A sum of squares for a Heisenberg magnet on a tree of eight sites

Site i has spin sᵢ and spin vector Sᵢ (ħ = 1). Enclose the lowest eigenvalue E₀ of
  (a) H = S₁·S₂ + 2S₂·S₃ + 3S₃·S₄ + S₄·S₅ + 3S₄·S₆ + 2S₆·S₇ + S₇·S₈, with all spins 1/2
  (b) H = 2S₁·S₂ + S₂·S₃ + 3S₃·S₄ + S₄·S₅ + 2S₄·S₆ + 2S₆·S₇ + 2S₇·S₈, with all spins 1/2

Bounds are rounded outwards (lower ones down, upper ones up). Percentages come from the rounded numbers as printed.

(a) The aim is to write the energy as a constant plus squares A†A, whose means cannot be negative. Write [i j] for 4Sᵢ·Sⱼ. For spins ½, [i j]² = 3 − 2[i j] and [i j][j k] + [j k][i j] = 2[i k]. H is unchanged by the site permutation (1 8)(2 7)(3 6). Average the ground state over the group that this generates, and write ≃ between operators that then have equal means. Let K = 4H ≃ 2[1 2] + 4[2 3] + 6[3 4] + [4 5], and take
  A₁ = 4 + [6 7] + [7 8]
    A₁² = 22 + 6[6 7] + 6[7 8] + 2[6 8] ≃ 22 + 6[2 3] + 6[1 2] + 2[1 3]
  A₂ = 10 + 2[3 4] + [4 5] + 2[4 6]
    A₂² = 127 + 32[3 4] + 18[4 5] + 32[4 6] + 4[3 5] + 8[3 6] + 4[5 6] ≃ 127 + 64[3 4] + 18[4 5] + 8[3 5] + 8[3 6]
  A₃ = 7 + 3[4 6] + 8[4 7] + 4[6 7]
    A₃² = 316 + 88[4 6] + 8[4 7] + 72[6 7] ≃ 316 + 88[3 4] + 8[2 4] + 72[2 3]
Let W = 12A₁² + 2A₂² + A₃², and compare it with the energy term by term:
operator | coefficient in W | in 36K
[1 2] | 12·6 = 72 | 72
[2 3] | 12·6 + 72 = 144 | 144
[3 4] | 2·64 + 88 = 216 | 216
[4 5] | 2·18 = 36 | 36
[1 3] | 12·2 = 24 | 0
[3 5] | 2·8 = 16 | 0
[3 6] | 2·8 = 16 | 0
[2 4] | 8 | 0
1 | 12·22 + 2·127 + 316 = 834 | 0
So 36K ≃ W − 834 − 24[1 3] − 16[3 5] − 16[3 6] − 8[2 4]. As ⟨W⟩ ≥ 0 and each bracket is −3 or 1, 4E₀ ≥ (−834 − 24 − 16 − 16 − 8)/36 = −449/18 ≥ −24.9445.

For an upper bound, take 3a + b − c − d, where a = (1,2)(3,4)(5,8)(6,7), b = (1,7)(2,3)(4,6)(5,8), c = (1,2)(3,7)(4,6)(5,8), d = (1,4)(2,3)(5,8)(6,7) are products of singlets (↑↓ − ↓↑)/√2. Between two of them, Sᵢ·Sⱼ is −3/4 or 3/4 times the overlap if their bonds link i to j in an odd or even number of steps, and otherwise 0. So
  ⟨a|H|a⟩ = (3/4)(−1 − 3 − 2) = −9/2
  ⟨a|b⟩ = 1/4, ⟨a|H|b⟩ = (3/16)(−1 − 2 − 3 − 3 − 2) = −33/16
  ⟨a|c⟩ = −1/2, ⟨a|H|c⟩ = (−3/8)(−1 − 3 − 3 − 2) = 27/8
  ⟨a|d⟩ = −1/2, ⟨a|H|d⟩ = (−3/8)(−1 − 2 − 3 − 2) = 3
  ⟨b|H|b⟩ = (3/4)(−2 − 3) = −15/4
  ⟨b|c⟩ = −1/2, ⟨b|H|c⟩ = (−3/8)(−1 − 2 − 3) = 9/4
  ⟨b|d⟩ = −1/2, ⟨b|H|d⟩ = (−3/8)(−2 − 3 − 2) = 21/8
  ⟨c|H|c⟩ = (3/4)(−1 − 3) = −3
  ⟨c|d⟩ = 1/4, ⟨c|H|d⟩ = (3/16)(−1 − 2 − 3 − 3 − 2) = −33/16
  ⟨d|H|d⟩ = (3/4)(−2 − 2) = −3
and ⟨H⟩ = [9·(−9/2) + 6·(−33/16) − 6·(27/8) − 6·3 − 15/4 − 2·(9/4) − 2·(21/8) − 3 + 2·(−33/16) − 3]/[9 + 6·(1/4) − 6·(−1/2) − 6·(−1/2) + 1 − 2·(−1/2) − 2·(−1/2) + 1 + 2·(1/4) + 1] = −459/88 ≤ −5.2159.

Hence −6.2362 ≤ E₀ ≤ −5.2159, a gap of 20% of the trial energy's depth below the spectrum's mean (at 0). Numerically (uncertified) E₀ ≈ −5.6260, so the lower bound has 60% of the slack.

(b) Let K = 4H = 2[1 2] + [2 3] + 3[3 4] + [4 5] + 2[4 6] + 2[6 7] + 2[7 8], and take
  A₁ = 11 + 3[3 4] + [4 5] + 2[4 6]
    A₁² = 163 + 48[3 4] + 20[4 5] + 36[4 6] + 6[3 5] + 12[3 6] + 4[5 6]
  A₂ = 7 + 2[1 2] + [2 3]
    A₂² = 64 + 20[1 2] + 12[2 3] + 4[1 3]
  A₃ = 4[3 6] + 2[4 6] − 3[5 6]
    A₃² = 87 − 32[3 6] + 16[3 4] − 24[3 5] − 8[4 6] − 12[4 5] − 18[5 6]
  A₄ = 4 + [6 7] + [7 8]
    A₄² = 22 + 6[6 7] + 6[7 8] + 2[6 8]
Let W = 14A₁² + 20A₂² + 3A₃² + 80A₄²:
operator | in W | in 240K
[1 2] | 20·20 = 400 | 480
[2 3] | 20·12 = 240 | 240
[3 4] | 14·48 + 3·16 = 720 | 720
[4 5] | 14·20 + 3·(−12) = 244 | 240
[4 6] | 14·36 + 3·(−8) = 480 | 480
[6 7] | 80·6 = 480 | 480
[7 8] | 80·6 = 480 | 480
[3 5] | 14·6 + 3·(−24) = 12 | 0
[3 6] | 14·12 + 3·(−32) = 72 | 0
[5 6] | 14·4 + 3·(−18) = 2 | 0
[1 3] | 20·4 = 80 | 0
[6 8] | 80·2 = 160 | 0
1 | 14·163 + 20·64 + 3·87 + 80·22 = 5583 | 0
So 240K = W − 5583 + 80[1 2] − 4[4 5] − 12[3 5] − 72[3 6] − 2[5 6] − 80[1 3] − 160[6 8]. Thus 4E₀ ≥ (−5583 − 240 − 4 − 12 − 72 − 2 − 80 − 160)/240 = −25.6375.

For an upper bound, take −3a + 3b − c, where a = (1,2)(3,4)(5,6)(7,8), b = (1,2)(3,4)(5,8)(6,7), c = (1,2)(3,7)(4,6)(5,8). So
  ⟨a|H|a⟩ = (3/4)(−2 − 3 − 2) = −21/4
  ⟨a|b⟩ = −1/2, ⟨a|H|b⟩ = (−3/8)(−2 − 3 − 2 − 2) = 27/8
  ⟨a|c⟩ = 1/4, ⟨a|H|c⟩ = (3/16)(−2 − 3 + 1 − 2 − 2 − 2) = −15/8
  ⟨b|H|b⟩ = (3/4)(−2 − 3 − 2) = −21/4
  ⟨b|c⟩ = −1/2, ⟨b|H|c⟩ = (−3/8)(−2 − 3 − 2 − 2) = 27/8
  ⟨c|H|c⟩ = (3/4)(−2 − 2) = −3
and ⟨H⟩ = [9·(−21/4) − 18·(27/8) + 6·(−15/8) + 9·(−21/4) − 6·(27/8) − 3]/[9 − 18·(−1/2) + 6·(1/4) + 9 − 6·(−1/2) + 1] = −759/130 ≤ −5.8384.

Hence −6.4094 ≤ E₀ ≤ −5.8384, a gap of 9.8% of the trial energy's depth below the spectrum's mean (at 0). Numerically E₀ ≈ −6.1664, so the upper bound has 57% of the slack.